Spin conditions in density-matrix bounds: BrCF with C–Br at 3.9 Å, (6e, 6o)

The model geometry is Cs, with these bond lengths in Å: C–F 1.28; C–Br 1.93. Angle: Br–C–F 107°. From there C–Br is set to 3.9 Å, the pieces moving rigidly. H is the Coulomb Hamiltonian of 6 electrons in the 6 natural orbitals of a CASSCF/cc-pVDZ solution, averaged equally over ³A′ and ¹A′, with 22 inner orbitals (17 a′, 5 a″) kept full. This finite model is defined by its integrals in double precision, and its lower bounds say nothing about the continuum.

Orbitals (Cs labels; main atomic weights; outer means beyond the valence shells):
1 (a′): σ(C–F); F 2p 69%, C 2p 27%
2 (a″): F 2pπ
3 (a′): σ(C–Br); Br 4p 52%, C 2p 45%
4 (a′): σ*(C–Br); C 2p 50%, Br 4p 48%
5 (a″): partly outer
6 (a′): σ*(C–F); C 2p 47%, F 2p 17%, non-valence 18%

The determinant Φ with occupations |221100⟩ and unpaired spins up lies at −2709.5381 hartree. E is H's lowest triplet eigenvalue, in millihartree (mEh) from there, and −E will be called the correlation energy. How much does each way of imposing the spin tighten the lower bound, and can the bounds order the triplet and the singlet of this H?

Energy bounds are rounded outwards (lower ones down, upper ones up). The gaps and percentages that follow come from the printed numbers.

⟨H⟩ is linear in the one- and two-electron density matrices (the moments), so its minimum under conditions that every state obeys is a lower bound, here certified in interval arithmetic. The minimizing moments are called the optimum. With annihilators a, occupations n = a†a and their total N, ⟨B†B⟩ ≥ 0 for any linear combination B of monomials aa (D), a†a† (Q) or a†a (G). For aaa (T1) or a†aa (T2), the three-electron terms cancel in ⟨B†B + BB†⟩ ≥ 0. T2′ is ⟨B†B + CC†⟩ ≥ 0, where C is of type a†aa and B adds single annihilators to it.

Full CI (93 ³A′ functions) gives a state Ψ with the leading weights |221100⟩ 0.977, |111111⟩ 0.0098, |201120⟩ 0.0063, |021102⟩ 0.0059 and occupations 1.978, 1.977, 1.000, 1.000, 0.023, 0.023. Ψ proves E ≤ −62.377 and is numerically exact, so a lower bound's gap to that is its own slack. The lowest singlet (¹A′, led by |222000⟩ 0.578, |220200⟩ 0.399) is at most −64.387, the lowest quintet (⁵A′, led by |211110⟩ 0.970, |121101⟩ 0.017) is at most 678.0 and the lowest septet (⁷A′, led by |111111⟩ 1.00) is at most 1669.5.

With only ⟨X(N − 6)⟩ = 0, for X = 1 or a†a, every spin is admitted, so the singlet caps the bound at −64.387. ⟨X(S_z − 1)⟩ = 0 admits every S ≥ 1. ⟨S²⟩ = 2 on spin-averaged moments admits mixtures, such as 2/3 singlet and 1/3 quintet (2/3×0 + 1/3×6 = 2). Those trial states give 2/3×(−64.387) + 1/3×678.0 ≈ 183.1, which is above E, so this mixture does no harm. One can also fix ⟨S²⟩ together with any S_z of the triplet. In the top component, S_z = 1, which is Ψ's and has 4 ↑ and 2 ↓ electrons, ⟨S₋S₊⟩ = 2 − 1×2 = 0, so ⟨XS₊⟩ = 0 as well.

Lower bounds on E, with gaps over the correlation energy:
imposed | moments | DQG | DQG+T1 | DQG+T1+T2′ | seconds | ⟨S²⟩ at DQG
no spin | 204 | −66.96 (7.3%) | −65.45 (4.9%) | −64.59 (3.5%) | 0.1/0.2/0.9 | 0.02
S², averaged | 204 | −64.97 (4.2%) | −63.176 (1.3%) | −62.582 (0.33%) | 0.1/0.2/1 | 2.00
S_z = 1 alone | 500 | −63.328 (1.5%) | −63.036 (1.1%) | −62.538 (0.26%) | 0.4/0.7/4.0 | 2.00
S², S_z = 0 | 500 | −64.97 (4.2%) | −63.133 (1.2%) | −62.580 (0.33%) | 0.4/0.8/5.0 | 2.00
S², S_z = 1, S₊ | 500 | −63.322 (1.5%) | −63.035 (1.1%) | −62.536 (0.25%) | 0.6/1.1/5.7 | 2.00

The top component closes 64% of the averaged DQG gap.

Even in the top component, the DQG optimum violates T1, for example on orbitals 1 [σ(C–F)] and 6 [σ*(C–F)]. For B = a₆↑a₁↓a₁↑ (braces are anticommutators), {B†, B} = n₁↑n₁↓n₆↑ + (1−n₁↑)(1−n₁↓)(1−n₆↑) = 1 − n₁↑ − n₁↓ − n₆↑ + n₁↑n₁↓ + n₁↑n₆↑ + n₁↓n₆↑ has the mean 0.0002 in Ψ, but −0.0002 in that optimum. Alone, this inequality gives E ≥ −63.316, closing 0.6% of the gap.

There too, the DQG optimum violates T2, for example on orbitals 1 [σ(C–F)], 2 [F 2pπ], 5 [partly outer] and 6 [σ*(C–F)]. Take B₁ = a†₂↑a₁↓a₁↑ and B₂ = a†₅↑a₆↑a₁↓.
rounded mean of | Ψ | DQG
{B₁†, B₁} = n₁↑n₁↓(1−n₂↑) + (1−n₁↑)(1−n₁↓)n₂↑ = n₂↑ + n₁↑n₁↓ − n₁↑n₂↑ − n₁↓n₂↑ | 0.01249 | 0.01264
{B₂†, B₂} = n₁↓(1−n₅↑)n₆↑ + (1−n₁↓)n₅↑(1−n₆↑) | 0.00629 | 0.00601
{B₁†, B₂} = −[n₁↓ + (1−n₁↓)]a†₁↑a†₅↑a₆↑a₂↑ = −a†₁↑a†₅↑a₆↑a₂↑ | −0.00860 | −0.00906
In the last column the cross term's size exceeds the Cauchy–Schwarz limit √(0.01264×0.00601) = 0.00872. For B = 2B₁ + 3B₂, ⟨B†B + BB†⟩ = 4×0.01264 + 9×0.00601 − 12×0.00906 = −0.00407, against 0.00337 in Ψ. Alone, this 2×2 block gives E ≥ −63.318, closing 0.4% of the gap.

With averaged moments, the DQG optimum violates T1, for example on orbitals 2 [F 2pπ], 3 [σ(C–Br)] and 5 [partly outer]. For B = a₅↑a₃↓a₂↑, {B†, B} = n₂↑n₃↓n₅↑ + (1−n₂↑)(1−n₃↓)(1−n₅↑) = 1 − n₂↑ − n₃↓ − n₅↑ + n₂↑n₃↓ + n₂↑n₅↑ + n₃↓n₅↑ has the rounded mean 0.000 in the averaged Ψ, but −0.004 in that optimum.

The singlet is bounded with averaged moments and ⟨S²⟩ = 0. With the top component's bounds and the two trial energies, that encloses its height above the triplet.
conditions | singlet ≥ | at least | at most
DQG | −66.88 | −66.88 − (−62.377) = −4.503 | −64.387 − (−63.322) = −1.065
DQG+T1 | −65.360 | −65.360 − (−62.377) = −2.983 | −64.387 − (−63.035) = −1.352
DQG+T1+T2′ | −64.580 | −64.580 − (−62.377) = −2.203 | −64.387 − (−62.536) = −1.851
DQG proves that the singlet is the lower of the two in these orbitals, and the last rung pins the splitting to a width of 0.352, or 18% of the trial energies' difference.